Ising model on the edge-decorated honeycomb lattice, with J₁, J₂, Y and h

The infinite edge-decorated honeycomb lattice has sites (2,0), (0,2) of type A and (3,0), (1,1), (0,3) of type B, repeated with periods (2,2) and (−2,4), with metric R² = x² + xy + y². Each site has a spin σ = ±1, and H = Σ J σᵢσⱼ + Σ Y σᵢσⱼσₖσₗ − Σ h σᵢ, counting each pair once, with couplings labelled by symmetry class. Y acts on every image of the centred triangle (2,−1), (2,0), (3,0), (1,1) (2/5 per site).

class | R² | example | pairs per site
1 | 1 | (2,0) to (1,1), A–B | 6/5
2 | 3 | (3,0) to (1,1), B–B | 6/5

Bound the ground-state energy per site, E₀, for (J₁, J₂, Y, h) = (−20, 11, 5, 3) and (4, 4, 2, 1).

With spatial averages M = ⟨σ⟩, C = ⟨σᵢσⱼ⟩ and U = ⟨σᵢσⱼσₖσₗ⟩, the energy per site is E = (6/5)J₁C₁ + (6/5)J₂C₂ + (2/5)YU − (2/5)hM_A − (3/5)hM_B. An inequality that holds in every state of a small cluster can be averaged over all the cluster's symmetry images. That makes it a linear constraint on these moments in any configuration, periodic or not. Below, a, b, c, … are the values on a cluster's sites, in order, and brackets give the classes of their pairs. Each step adds a constraint that the last optimum violates, and minimizes E again. The steps were picked from a wider search, with the final certificate known.

For (−20, 11, 5, 3), E = −(6/5)M_A − (9/5)M_B − 24C₁ + (66/5)C₂ + 2U. Term by term, E ≥ −211/5 at the moments (M_A, M_B, C₁, C₂, U) = (1, 1, 1, −1, −1).
On the pair a (3,0), b (1,1) [types BB; in class 2], L₁ = ⟨(1−a)(1−b)⟩ = 1 − 2M_B + C₂ ≥ 0. It was −2 at the last optimum; now linear programming gives E ≥ −202/5 at (1, 0, 1, −1, −1).
On (2,0), (1,1) [types AB; in class 1], L₂ = ⟨(1−a)(1+b)⟩ = 1 − M_A + M_B − C₁ ≥ 0. It was −1; now E ≥ −196/5 at (0, 0, 1, −1, −1).
On the triangle a (2,0), b (3,0), c (1,1) [types ABB; ab, ac in class 1; bc in 2], ⟨(b+c−a)²⟩ = 3 − 4C₁ + 2C₂ ≥ 1, as the sum is odd, so L₃ = 1 − 2C₁ + C₂ ≥ 0. It was −2; now E ≥ −82/5 at (1, 0, 0, −1, −1).
On (2,−1), (3,0), (1,1) [types BBB; all pairs in class 2], (a+b+c)² ≥ 1 gives L₄ = 1 + 3C₂ ≥ 0. It was −2; now E ≥ −81/5 at (1, 1/3, 1/3, −1/3, −1).
The certificate is E + 81/5 = (9/10)L₁ + 12L₃ + (1/10)L₄ + (6/5)(1 − M_A) + 2(1 + U), in which no term is negative. From above, a search of periodic cells suggests σ = −1 only where x − y ≡ 0 mod 6 (5-site cell). Per cell 2 of 6 and 4 of 6 pairs are antiparallel, which matches the optimum, so E₀ = −81/5.
Relative to the ordering energy (a uniformly random configuration’s energy minus this one’s), 81/5, the gap went 160%, 149%, 142%, 1.2%, 0, and dropping one constraint reopens it to 7.4% (L₁), 94% (L₃) or 1.2% (L₄). For general couplings the multipliers are 3h/10 on L₁, −3J₁/5 on L₃, (2J₁ + 4J₂ − h)/10 on L₄, 2h/5 on (1 − M_A) and 2Y/5 on (1 + U). Varying J₂ alone, the proof holds for J₂ ≥ 43/4.

For (4, 4, 2, 1), E = −(2/5)M_A − (3/5)M_B + (24/5)C₁ + (24/5)C₂ + (4/5)U. With L₁ to L₄, E ≥ −39/5 at (1, 1/3, −1, −1/3, −1).
On the sites of L₂, L₅ = ⟨(1−a)(1−b)⟩ = 1 − M_A − M_B + C₁ ≥ 0. It was −4/3; now E ≥ −109/15 at (−1/3, 1/3, −1, −1/3, −1).
On the sites of L₃, (a+b+c)² ≥ 1 gives L₆ = 1 + 2C₁ + C₂ ≥ 0. It was −4/3; now E ≥ −13/3 at (1/3, 1/3, −1/3, −1/3, −1).
On the centred triangle a (2,−1), b (2,0), c (3,0), d (1,1) [types BABB; ab, bc, bd in 1; ac, ad, cd in 2], ⟨(a+b+c+d−1)²⟩ = 5 − 2M_A − 6M_B + 6C₁ + 6C₂ ≥ 1, so L₇ = 2 − M_A − 3M_B + 3C₁ + 3C₂ ≥ 0. It was −4/3; now E ≥ −21/5 at (1, −1/3, −1/3, −1/3, −1).
On the centred triangle a (2,−1), b (2,0), c (3,0), d (1,1) [types BABB; ab, bc, bd in 1; ac, ad, cd in 2; abcd in U], ⟨(1−a)(1−b)(1−c)(1−d) + (1+a)(1+b)(1+c)(1+d)⟩ = 2 + 6C₁ + 6C₂ + 2U, so L₈ = 1 + 3C₁ + 3C₂ + U ≥ 0. It was −2; now E ≥ −13/5 at (1, −1/3, −1/3, −1/3, 1).
The certificate is E + 13/5 = (1/10)L₄ + (3/10)L₅ + (1/10)L₇ + (7/5)L₈ + (3/5)(1 − U). Take σ = −1 only where y ≡ 1 mod 2 (5-site cell). Per cell 4 of 6 and 4 of 6 pairs are antiparallel, which matches the optimum, so E₀ = −13/5.
Relative to the ordering energy, 13/5, the gap went 200%, 179%, 67%, 62%, 0, and dropping one constraint reopens it to 5.1% (L₇) or 62% (L₈). Dropping just L₄ or L₅ costs nothing. As M_B = −1/3 + (1/6)L₄ + (1/2)L₅ − (1/2)L₇ + (1/3)L₈ + (1/3)(1 − U), any configuration within ε of E₀ has −1/3 − 5ε ≤ M_B ≤ −1/3 + (5/3)ε.

The searches whose results were kept took 0.4 s.